Traces of powers of H for six Pauli strings on two qubits

Each site has a spin ½ with Pauli matrices X, Y, Z, and a string is a product of these. From symmetries and four moments of the spectrum, bound the lowest eigenvalue E₀ of
  (a) H = Z₁ − X₂ − Z₂ − Y₁X₂ + Z₁Z₂ − Y₁Y₂
  (b) H = 4Z₁ − 2X₂ − 4Z₂ + 3Y₁X₂ − 3Z₁Z₂ + 3Y₁Y₂

Bounds are rounded outwards (lower ones down, upper ones up). Percentages come from the rounded numbers as printed.

(a) Let τ be the trace divided by 4, which picks out the constant term. Then τ(H) = 0 and τ(H²) = 1 + 1 + 1 + 1 + 1 + 1 = 6. The commuting pairs give
  2(Z₁)(−X₂) = −2Z₁X₂
  2(Z₁)(−Z₂) = −2Z₁Z₂
  2(Z₁)(Z₁Z₂) = 2Z₂
  2(−X₂)(−Y₁X₂) = 2Y₁
  2(−Z₂)(Z₁Z₂) = −2Z₁
  2(−Y₁X₂)(Z₁Z₂) = −2X₁Y₂
  2(Z₁Z₂)(−Y₁Y₂) = 2X₁X₂
so H² = 6 − 2Z₁X₂ − 2Z₁Z₂ + 2X₁X₂ + 2Z₂ − 2X₁Y₂ + 2Y₁ − 2Z₁. Pairing equal strings, τ(H³) = −2 − 2 − 2 = −6 and τ(H⁴) = 6² + 2² + 2² + 2² + 2² + 2² + 2² + 2² = 64.

By Samuelson's inequality, a value taken by a fraction w of a list is within √(variance·(1/w − 1)) of its mean. With w = 1/4, E₀ ≥ −√(6·3) = −3√2 ≥ −4.2427.

The same inequality holds for the spectrum of (H − 1)². For (H − a)², the mean is τ(H²) + a² and the variance is τ(H⁴) − τ(H²)² − 4aτ(H³) + 4a²τ(H²). Here the mean is 6 + 1 = 7 and the variance is 64 − 36 + 24 + 24 = 76. So (E₀ − 1)² ≤ 7 + √(76·3) = 7 + 2√57, and E₀ ≥ −3.7011.

The best mixed state proportional to (H − b)² has as its energy the lower root of τ(H²)x² − τ(H³)x − τ(H²)². From 6x² + 6x − 36 = 0, E₀ ≤ −3. To do better, take the state (unnormalized, with Z = 1 on ↑):
  −i|↑↑⟩ + (1 − 2i)|↑↓⟩ + 7|↓↑⟩ + 2|↓↓⟩ on sites 1 and 2, with ⟨Z₁⟩ = −47/59, ⟨X₂⟩ = ⟨Y₁X₂⟩ = 32/59, ⟨Z₂⟩ = 41/59, ⟨Y₁Y₂⟩ = 14/59, ⟨Z₁Z₂⟩ = −49/59
This gives ⟨H⟩ = −47/59 − 32/59 − 41/59 − 32/59 − 49/59 − 14/59 = −215/59 ≤ −3.6440.

Hence −3.7011 ≤ E₀ ≤ −3.6440, a gap of 1.6% of the trial energy's depth below the spectrum's mean (at 0). Numerically (uncertified) E₀ ≈ −3.6853, so the upper bound has 72% of the slack.

(b) Here τ(H²) = 16 + 4 + 16 + 9 + 9 + 9 = 63. The commuting pairs give
  2(4Z₁)(−2X₂) = −16Z₁X₂
  2(4Z₁)(−4Z₂) = −32Z₁Z₂
  2(4Z₁)(−3Z₁Z₂) = −24Z₂
  2(−2X₂)(3Y₁X₂) = −12Y₁
  2(−4Z₂)(−3Z₁Z₂) = 24Z₁
  2(3Y₁X₂)(−3Z₁Z₂) = −18X₁Y₂
  2(−3Z₁Z₂)(3Y₁Y₂) = 18X₁X₂
so H² = 63 − 16Z₁X₂ − 32Z₁Z₂ + 18X₁X₂ − 24Z₂ − 18X₁Y₂ − 12Y₁ + 24Z₁. Pairing equal strings, τ(H³) = 4·24 − 4·(−24) − 3·(−32) = 288 and τ(H⁴) = 63² + 16² + 32² + 18² + 24² + 18² + 12² + 24² = 7193.

With w = 1/4, E₀ ≥ −√(63·3) = −3√21 ≥ −13.7478.

The same inequality holds for the spectrum of (H − 9/2)². Here the mean is 63 + 81/4 = 333/4 and the variance is 7193 − 3969 − 5184 + 5103 = 3143. So (E₀ − 9/2)² ≤ 333/4 + √(3143·3) = 333/4 + √9429, and E₀ ≥ −8.9296.

From 63x² − 288x − 3969 = 0, E₀ ≤ −5.9740. To do better, take the state:
  (3 + 3i)|↑↑⟩ + i|↑↓⟩ + (4 − i)|↓↑⟩ + 5|↓↓⟩ on sites 1 and 2, with ⟨Z₁⟩ = −23/61, ⟨X₂⟩ = 46/61, ⟨Z₂⟩ = 9/61, ⟨Y₁X₂⟩ = −38/61, ⟨Y₁Y₂⟩ = −32/61, ⟨Z₁Z₂⟩ = 25/61
This gives ⟨H⟩ = 4·(−23/61) − 2·(46/61) − 4·(9/61) + 3·(−38/61) − 3·(25/61) + 3·(−32/61) = −505/61 ≤ −8.2786.

Hence −8.9296 ≤ E₀ ≤ −8.2786, a gap of 7.9% of the trial energy's depth below the spectrum's mean (at 0). Numerically E₀ ≈ −8.3036, so the lower bound has 96% of the slack.